The ground-state spin of Mn₁₁ as an 11-site fragment of the face-centred cubic lattice

Sites 1, 2, 3, 6, 7, 9, 10, 11 are Mn⁴⁺ (s = 3/2); sites 4, 5 are Mn³⁺ (s = 2); site 8 is Mn²⁺ (s = 5/2). H = Σ J Sᵢ·Sⱼ over 25 bonds (model values, cm⁻¹):
J = 40 on 1–3, 1–6, 2–3, 2–7, 3–6, 3–7, 6–9, 6–11, 7–10, 7–11, 9–11, 10–11
J = 30 on 1–5, 2–5, 3–5, 5–6, 5–7, 5–9, 5–10, 5–11
J = 8 on 3–8, 6–8, 7–8, 8–11
J = −2 on 4–8
Without diagonalizing, which total spin from 1/2 to 37/2 has the least energy E(S)? M is the total Sᶻ.

Bounds are rounded outwards (lower ones down, upper ones up). Differences and the percentage come from the printed bounds.

Lieb–Mattis fails on the loop 1–3–5–1, with its 3 antiferromagnetic bonds. A best collinear state turns 5, 6, 7 down and frustrates 1–3, 2–3, 3–8, 5–6, 5–7, 8–11, 9–11, 10–11, for an energy −1930 + 2×600 = −730 and |M| = 17/2. Others tie with it at |M| = 1/2.

S(A) sums the spins on the sites A, and a ⊗ b → c gives the sizes of two spins and of their sum. In a coupled state Sᵢ acts as gᵢS(A) (projection theorem), with g = 1 at first. Joining A to B adds the energy K times the product S(A)·S(B), where K = Σ J gᵢgⱼ over the bonds between them:
  Align S(1,2,9,10) to 6: g = 1/4.
  Align S(3,11) to 3: g = 1/2.
  Align S(6,7) to 3: g = 1/2.
  S(1,2,9,10) with S₅, 6 ⊗ 2 → 4: product (20 − 42 − 6)/2 = −14, K = 4×30×(1/4) = 30, energy −420; g scales by (42 − 14)/20 = 7/5 and −2/5.
  S(1,2,5,9,10) with S₈, 4 ⊗ 5/2 → 13/2: product (48.75 − 20 − 8.75)/2 = 10, K = 0, energy 0; g scales by (20 + 10)/48.75 = 8/13 and 5/13.
  S(3,11) with S(6,7), 3 ⊗ 3 → 2: product (6 − 12 − 12)/2 = −9, K = 4×40×(1/2)×(1/2) = 40, energy −360; g scales by 1/2 and 1/2.
  S(1,2,5,8,9,10) with S(3,6,7,11), 13/2 ⊗ 2 → 9/2: product (24.75 − 48.75 − 6)/2 = −15, K = 8×40×(14/65)×(1/4) + 4×30×(−16/65)×(1/4) + 4×8×(1/4)×(5/13) = 168/13, energy −2520/13; g scales by (48.75 − 15)/24.75 = 15/11 and −4/11.
  S(1,2,3,5…11) with S₄, 9/2 ⊗ 2 → 13/2: product (48.75 − 24.75 − 6)/2 = 9, K = −2×(75/143) = −150/143, energy −1350/143.
So min E ≤ −420 − 360 − 2520/13 − 1350/143 < −983.2, with S = 13/2. A matrix-product state certifies E(13/2) ≤ −1019.5. Any sector with a lower bound above that is out.

Split H − 200M into solvable pieces, whose minima add up to a lower bound. M′ is a piece's own M:
  S₁·S₃ − 2M′ is least at 3/2 ⊗ 3/2 → 1: −2.75 − 2×1 = −4.75; likewise S₁·S₆, S₂·S₃, S₂·S₇, S₆·S₉, S₇·S₁₀, S₉·S₁₁ and S₁₀·S₁₁
  −2 S₄·S₈ is least at 2 ⊗ 5/2 → 9/2: 2×(−5) = −10
  2 S₃·S(1,2,8) − 12M′ is least at 3/2 ⊗ 11/2 → 5: 2×(−4.75) − 12×5 = −69.5; likewise S₆·S(1,8,9), S₇·S(2,8,10) and S₁₁·S(8,9,10)
  15 S₅·S(1,2,9,10) − 90M′ is least at 2 ⊗ 6 → 5: 15×(−9) − 90×5 = −585
  11 S(1,3,6)² − 54.5M′ is least at spin 3/2: 11×3.75 − 54.5×(3/2) = −40.5; likewise S(2,3,7)², S(6,9,11)² and S(7,10,11)²
  1.5 S(3,6,8)² − 10M′ is least at spin 5/2: 1.5×8.75 − 10×(5/2) = −11.875; likewise S(3,7,8)², S(6,8,11)² and S(7,8,11)²
  7.5 S(1,3,5,6)² − 27.5M′ is least at spin 3/2: 7.5×3.75 − 27.5×(3/2) = −13.125; likewise S(2,3,5,7)², S(5,6,9,11)² and S(5,7,10,11)²
Bonds in several pieces get their full J: 22 + 15 + 2 + 1 = 40 on 1–3; 2×15 = 30 on 1–5, 3–5; 22 + 15 + 3 = 40 on 3–6; 2×3 + 2 = 8 on 3–8 (and bonds equivalent by symmetry). The pieces' fields total 90 + 54.5 + 27.5 + 2×12 + 2×2 = 200 on 1, 2, 9, 10; 2×54.5 + 2×27.5 + 12 + 2×10 + 2×2 = 200 on 3, 6, 7, 11; 0 on 4; 90 + 4×27.5 = 200 on 5; 4×12 + 4×10 = 88 on 8. The field missing on single spins costs at most 200×2 + 112×(5/2) = 680. Subtract the squares' s(s+1) terms, 1110. The sum is −8×4.75 − 10 − 4×69.5 − 585 − 4×40.5 − 4×11.875 − 4×13.125 − 680 − 1110 = −2963, so at M = S, E(S) ≥ −2963 + 200S. That reaches −1019.5 at S ≈ 9.72, and excludes S ≥ 21/2.

A moment bound minimizes ⟨H⟩ requiring only ⟨O†O⟩ ≥ 0 for spin polynomials O of a given degree (at degree 3, scalars and vectors on connected sites), and that S² acts as S(S+1) in the moments used. Optimality adds two facts about a sector's lowest state: ⟨[H, Sᵢ·Sⱼ×Sₖ]⟩ = 0, and ⟨[O, [H, O]]⟩ ≥ 0 for O = Σ c Sᵢ·Sⱼ. Certified bounds on E(S) (costs are for S = 13/2), with a dash where one wasn't run:
S | multiplets | degree 1 (15 moments, <0.1 s) ≥ | degree 2 (272, 0.2 s) ≥ | + optimality (272, 0.5 s) ≥ | + degree 3 (2044, 7 s) ≥ | trial ≤
1/2 | 50,056 | −1243.8 | −1001.8 | – | – | –
3/2 | 92,510 | −1268.5 | −1019.6 | −1014.3 | – | –
5/2 | 121,575 | −1291.9 | −1028.1 | −1022.6 | −1005.2 | –
7/2 | 134,520 | −1296.5 | −1033.1 | −1027.6 | −1009.9 | –
9/2 | 131,987 | −1301.7 | −1038.7 | −1033.1 | −1015.4 | –
11/2 | 117,370 | −1307.8 | −1044.5 | −1038.8 | −1021.3 | −1013.5
13/2 | 95,564 | −1314.6 | −1043.8 | −1039.3 | −1022.9 | −1019.5
15/2 | 71,560 | −1321.7 | −1011.5 | −1009.1 | −994.5 | −990.5
17/2 | 49,328 | −1305.3 | −938.9 | – | – | –
19/2 | 31,250 | −1248.8 | −813.7 | – | – | –
The spins not listed are already excluded.

Degree 1 removes none; degree 2 removes S = 1/2, 15/2, 17/2 and 19/2; optimality removes S = 3/2; degree 3 removes S = 5/2, 7/2 and 9/2. E(13/2) is enclosed to 3.4 cm⁻¹ (0.33% of 1019.5). The bounds don't decide between S = 11/2 and 13/2. The trial energy for S = 11/2 is 6 cm⁻¹ above that for 13/2, and E(11/2) is enclosed to 7.8. The collinear 1/2 and 17/2 are ruled out.

Uncertified mean ⟨Sᶻᵢ⟩ at M = S = 13/2 in the last relaxation (trial state in brackets): 1.22 (1.22) on {1,2,9,10}, −0.35 (−0.36) on {3,6,7,11}, 2.00 (2.00) on {4}, −1.40 (−1.41) on {5}, 2.45 (2.45) on {8}. Over all sites they add up to M, apart from rounding.